Which of P, Q, G, T1 and T2 are needed: 6 electrons in 5 orbitals of 1,2,4,5-tetrazine with its C4–H8 bond stretched to 2.30 Å

1,2,4,5-tetrazine (C₂H₂N₄, SMILES c1nncnn1, with its heavy atoms numbered from the left), with its C4–H8 bond stretched from 1.08 to 2.30 Å. Bond lengths in Å: N2–N3, N5–N6 1.30; N3–C4, C4–N5, C1–N6 1.32. We keep 6 electrons in 5 localized RHF/6-31G orbitals, and freeze the other 36. Filled in the mean field: 1 = sp(N5), 2 = π(N2–N3–C4), 3 = π(C4–N5–N6). Empty: 4 = π*(C1–N6–N5), 5 = π*(N3–C4–N5).

H = Σ h_pq E_pq + ½ Σ (pq|rs)(E_pq E_rs − δ_qr E_ps), where E_pq = a_p†a_q + b_p†b_q, and a and b annihilate up and down electrons. Our bounds are for this finite model, defined by these rounded integrals, with h_pq = h_qp, (pq|rs) = (qp|rs) = (rs|pq) and all others zero. Repulsion integrals under 10 were replaced by their mean field. All energies are in millihartree.
h11 = −2722, h22 = −1956, h33 = −2417, h44 = −1734, h55 = −1864, h12 = −14, h13 = −4, h14 = 23, h15 = −42, h23 = −92, h24 = −27, h25 = 57, h34 = −264, h35 = −198, h45 = −170
(11|11) = 774, (11|22) = 219, (11|33) = 468, (11|44) = 370, (11|55) = 366, (22|22) = 444, (22|33) = 266, (22|44) = 257, (22|55) = 370, (33|33) = 444, (33|44) = 392, (33|55) = 370, (44|44) = 481, (44|55) = 291, (55|55) = 468
(13|13) = 37, (14|14) = 22, (15|15) = 23, (23|23) = 27, (24|24) = 30, (25|25) = 72, (34|34) = 87, (35|35) = 72, (45|45) = 38
(11|14) = −23, (11|15) = 40, (11|23) = 15, (11|24) = 23, (11|25) = −31, (11|34) = 115, (11|35) = 108, (11|45) = 102, (22|15) = −10, (22|23) = 10, (22|24) = −50, (22|25) = 54, (22|35) = −35, (22|45) = −30, (33|15) = 11, (33|23) = 10, (33|24) = 28, (33|25) = −35, (33|34) = 48, (33|35) = 54, (33|45) = 63, (44|23) = −29, (44|24) = 52, (44|34) = −42, (44|35) = 51, (44|45) = 25, (55|13) = 10, (55|23) = 51, (55|24) = −25, (55|25) = −33, (55|34) = 51, (55|35) = −33, (55|45) = 23
(13|14) = 26, (13|15) = 24, (14|15) = 17, (15|35) = 13, (23|24) = −12, (23|25) = −20, (23|34) = 24, (23|35) = −20, (24|25) = −22, (24|34) = −20, (24|35) = 14, (24|45) = 14, (25|34) = −10, (25|35) = 21, (25|45) = −23, (34|35) = 30, (34|45) = 33, (35|45) = 30

We want the energy E of the lowest singlet to within 0.7. In which order should the standard conditions be added, and which make others redundant? The variational 2-RDM (two-electron reduced density matrix) lower bound, or bootstrap, is a semidefinite program. Its unknowns are the one- and two-body moments (expectation values), and it minimizes ⟨H⟩ under conditions that the true state meets. The moments that it finds, the minimizer, need not be those of any state. They can be taken real, and averaged over spin rotations. They obey the sum rules ⟨N⟩ = 6, ⟨E_pq N⟩ = 6⟨E_pq⟩ and ⟨S²⟩ = 0, with ⟨b_p†a_q S₊⟩ = 0 since S₊ = Σ a_p†b_p annihilates a singlet. The usual conditions are ⟨O†O⟩ ≥ 0 for every O that removes two electrons (the P condition), adds two (Q) or moves one (G), and each splits into a singlet and a triplet block by the spin of O. We start with P alone. We leave aside doublet T2, which is by far the largest block. At each step we try several further conditions, and keep the cheapest that meets the target, or else the cheapest that gains at least nine tenths as much as the best.

For orbital 1, say, α1 = a1†a1, β1 = b1†b1, α1′ = 1 − α1, n1 = E11, m1 = 2 − n1, S1 is its spin, and z1, s1 and d1 project on zero, single and double occupation. A configuration lists the number of electrons in each orbital. The upper bound comes from a trial state, here the lowest singlet eigenvector, at −8872.283. Its main configurations, with their weights rounded down, are 22200 96.8%, 22020 0.77%, 20202 0.55%, 22002 0.33%, 20211 0.25%, 22011 0.24%. Numbers are computed in floating point unless they are called proved. Proved bounds are rounded outwards. Unproved energies and gains can be off by 1 in their last digit, as we round them so that they add up. Working uses the printed numbers, an expectation value given without working uses the unrounded moments, and a 0 may be a small number rounded.

Step 1. P alone gives −10859.327, which leaves a gap of 1987.044. We show a few of the moments, rounded, in units of 10⁻³. We mostly pick ones that differ a lot from the trial state's, or that a test below depends on.
moment | meaning | trial state | minimizer
m3 | holes in π(C4–N5–N6) | 35 | 1989
z1 | sp(N5) empty | 1 | −1971
z2 | π(N2–N3–C4) empty | 9 | −1854
m1m2 | holes in sp(N5) times holes in π(N2–N3–C4) | 0 | 6484
S1·S2 | spin correlation of sp(N5) and π(N2–N3–C4) | 0 | −2119
E42 | an electron from π(N2–N3–C4) to π*(C1–N6–N5) | 17 | −418
E52 | an electron from π(N2–N3–C4) to π*(N3–C4–N5) | −23 | 490
Against the trial state, the minimizer changes the terms of H that move no electrons by −1779.09. Among the others, it saves most on moving an electron from π(N2–N3–C4) to π*(N3–C4–N5) (−95.55), then an electron from π(N2–N3–C4) to π*(C1–N6–N5) (−73.23), then an electron from π*(C1–N6–N5) to π*(N3–C4–N5) (−45.10).

To find the numbered tests, we scan thousands of simple inequalities at the minimizer, and pick a few that it breaks, favouring short ones with a large estimated gain.

(1) This tests a diagonal element of Q on π(N2–N3–C4), with u = a2†b2†.
⟨u†u⟩ = ⟨α2′β2′⟩ = ⟨z2⟩ = −1854, which is impossible. The trial state gives 9.2.

(2) This tests the spins and occupations of sp(N5) and π(N2–N3–C4) with the G operators u = a2†a1 and v = b2†b1.
⟨u†u⟩ = ⟨α1α2′⟩ = ⟨½ m2 − ¼ m1m2 − ⅓ S1·S2⟩ = ½(−854) − ¼(6484) − ⅓(−2119) ≈ −1342, which is already impossible
⟨v†v⟩ = ⟨β1β2′⟩ = ⟨½ m2 − ¼ m1m2 − ⅓ S1·S2⟩ = ½(−854) − ¼(6484) − ⅓(−2119) ≈ −1342, which is already impossible
⟨u†v⟩ = ⟨a1†b2†b1a2⟩ = ⟨−⅔ S1·S2⟩ = −⅔(−2119) ≈ 1413
For O = u − v, ⟨O†O⟩ = −1342 + (−1342) − 2(1413) = −5510, which is impossible. The trial state gives 25.2.

Erdahl's T1 condition is ⟨O†O + OO†⟩ ≥ 0 for any sum O of products of three annihilators. The three-body terms cancel. T2 is like T1, but for products of a creator followed by two annihilators. Doublet or quartet limits O to that spin.
A condition's cost is its number of Lagrange multipliers: one for an equation or inequality, and r(r + 1)/2 for each spin block with r rows, which makes 1000 for P, Q and G. Its least eigenvalue is that of its matrix at the current minimizer, in the moments' units, with a row for each distinct product of operators. Its gain is the rise in the bound when we add it and solve again.
condition | cost | least eigenvalue | gain
singlet Q | 120 | −1999 | 1763.953
triplet Q | 55 | −500 | 984.966
singlet G | 325 | −5998 | 1972.372
triplet G | 325 | −2999 | 1787.206
doublet T1 | 820 | −2000 | 1974.988
quartet T1 | 55 | −500 | 984.966
quartet T2 | 1275 | −2999 | 1982.886
We keep singlet G, and the gap falls to 14.672.

Step 2.
moment | meaning | trial state | minimizer
d5 | π*(N3–C4–N5) doubly occupied | 12 | 26
z1 | sp(N5) empty | 1 | −4
m2m3 | holes in π(N2–N3–C4) times holes in π(C4–N5–N6) | 7 | 63
n4n5 | electrons in π*(C1–N6–N5) times electrons in π*(N3–C4–N5) | 9 | 90
E43² | a pair from π(C4–N5–N6) to π*(C1–N6–N5) | −176 | −240
With K = n4 + n5 electrons excited, ⟨K(K − 1)⟩/⟨K⟩ would be 1 for double excitations alone. It is 1.01 in the trial state and 2.74 in the minimizer, whose excitations come in larger bunches.

(3) The spin of π(C4–N5–N6) can couple to π*(N3–C4–N5) only while that holds one electron, and S3·S5 is −¾ in a singlet and ¼ in a triplet. So S3·S5 ≤ ¼ s5.
⟨¼ s5 − S3·S5⟩ = ¼(1) − 5 = −4.75, which is impossible. The trial state gives 3.5.

(4) This tests a diagonal element of Q on sp(N5), with u = a1†b1†.
⟨u†u⟩ = ⟨α1′β1′⟩ = ⟨z1⟩ = −4, which is impossible. The trial state gives 0.9.

condition | cost | least eigenvalue | gain
singlet Q | 120 | −36 | 6.157
triplet Q | 55 | −5.0 | 1.635
triplet G | 325 | −30 | 6.516
doublet T1 | 820 | −43 | 11.257
quartet T1 | 55 | −5.0 | 1.635
quartet T2 | 1275 | −51 | 13.429
The last addition has cut the gain of triplet Q from 984.966 to 1.635. We keep quartet T2, and the gap falls to 1.243.

Step 3. The unit is now 10⁻⁴.
moment | meaning | trial state | minimizer
z1 | sp(N5) empty | 9 | −8
m2m3 | holes in π(N2–N3–C4) times holes in π(C4–N5–N6) | 73 | 143
S1·S2 | spin correlation of sp(N5) and π(N2–N3–C4) | 0 | −15
E54m1 | an electron from π*(C1–N6–N5) to π*(N3–C4–N5), times holes in sp(N5) | 19 | 42
E42E53 | electrons from π(N2–N3–C4) to π*(C1–N6–N5) and from π(C4–N5–N6) to π*(N3–C4–N5) | −898 | −1006

(5) This tests the amplitude for moving an electron from π*(C1–N6–N5) to π*(N3–C4–N5) with the G operators u = b1†a4 and v = b1†a5.
⟨u†u⟩ = ⟨β1′α4⟩ = ⟨¼ m1n4 + ⅓ S1·S4⟩ = ¼(7) + ⅓(−9) = −1.25, which is already impossible
⟨v†v⟩ = ⟨β1′α5⟩ = ⟨¼ m1n5 + ⅓ S1·S5⟩ = ¼(11) + ⅓(−8) ≈ 0.1
⟨u†v⟩ = ⟨a5†a4β1′⟩ = ⟨⅓ E54m1 − ⅙ E51E14⟩ = ⅓(42) − ⅙(18) = 11
For O = u − v, ⟨O†O⟩ = −1.25 + 0.1 − 2(11) = −23.15, which is impossible. The trial state gives 1.5.

(6) This tests the amplitude for moving a pair from sp(N5) to π(C4–N5–N6) with the Q operators u = a1†b1† and v = a3†b3†.
⟨u†u⟩ = ⟨α1′β1′⟩ = ⟨z1⟩ = −8, which is already impossible
⟨v†v⟩ = ⟨α3′β3′⟩ = ⟨z3⟩ = 145
⟨u†v⟩ = ⟨a3†b3†b1a1⟩ = ⟨½ E31²⟩ = ½(97) = 48.5
For O = 4u − v, ⟨O†O⟩ = 16(−8) + 145 − 8(48.5) = −371, which is impossible. The trial state gives 21.7.

condition | cost | least eigenvalue | gain
singlet Q | 120 | −30 | 1.125
triplet Q | 55 | −6.5 | 0.243
triplet G | 325 | −13 | 0.582
doublet T1 | 820 | −12 | 0.751
quartet T1 | 55 | −6.5 | 0.243
We keep singlet Q, and the gap falls to 0.118.

That meets the target. Have later blocks made earlier ones redundant? We try without each, as long as one of P, Q and G stays whole to keep the moments bounded.
without | cost saved | gap
singlet G | 325 | 0.240
quartet T2 | 1275 | 8.515
singlet Q | 120 | 1.243
We drop singlet G, the most costly that the target can spare.

without | cost saved | gap
quartet T2 | 1275 | 223.091
singlet Q | 120 | 4.158
The target needs each of these.

T2′ extends T2 by letting each of its two squares add its own single annihilators, on any of the same orbitals, to O.
We are left with singlet P, triplet P, quartet T2 and singlet Q, which cost 1570 and leave 0.240. For comparison, P, Q and G leave 1.990, and all nine blocks leave 0.081. Adding all of T2′ to those, at a cost of 10455, would leave 0.005.

For the conditions that we kept, the Lagrange multipliers write H as a constant plus terms with nonnegative expectation values (a sum-of-squares certificate, too long to print). Rounding them and the trial state, checking in exact arithmetic and rounding the result outwards proves −8872.523 ≤ E ≤ −8872.282.
Evaluating the certificate in the trial state shows where the remaining gap is, rounded so as to add up: 0.027 in singlet P, 0.060 in triplet P, 0.130 in quartet T2 and 0.023 in singlet Q.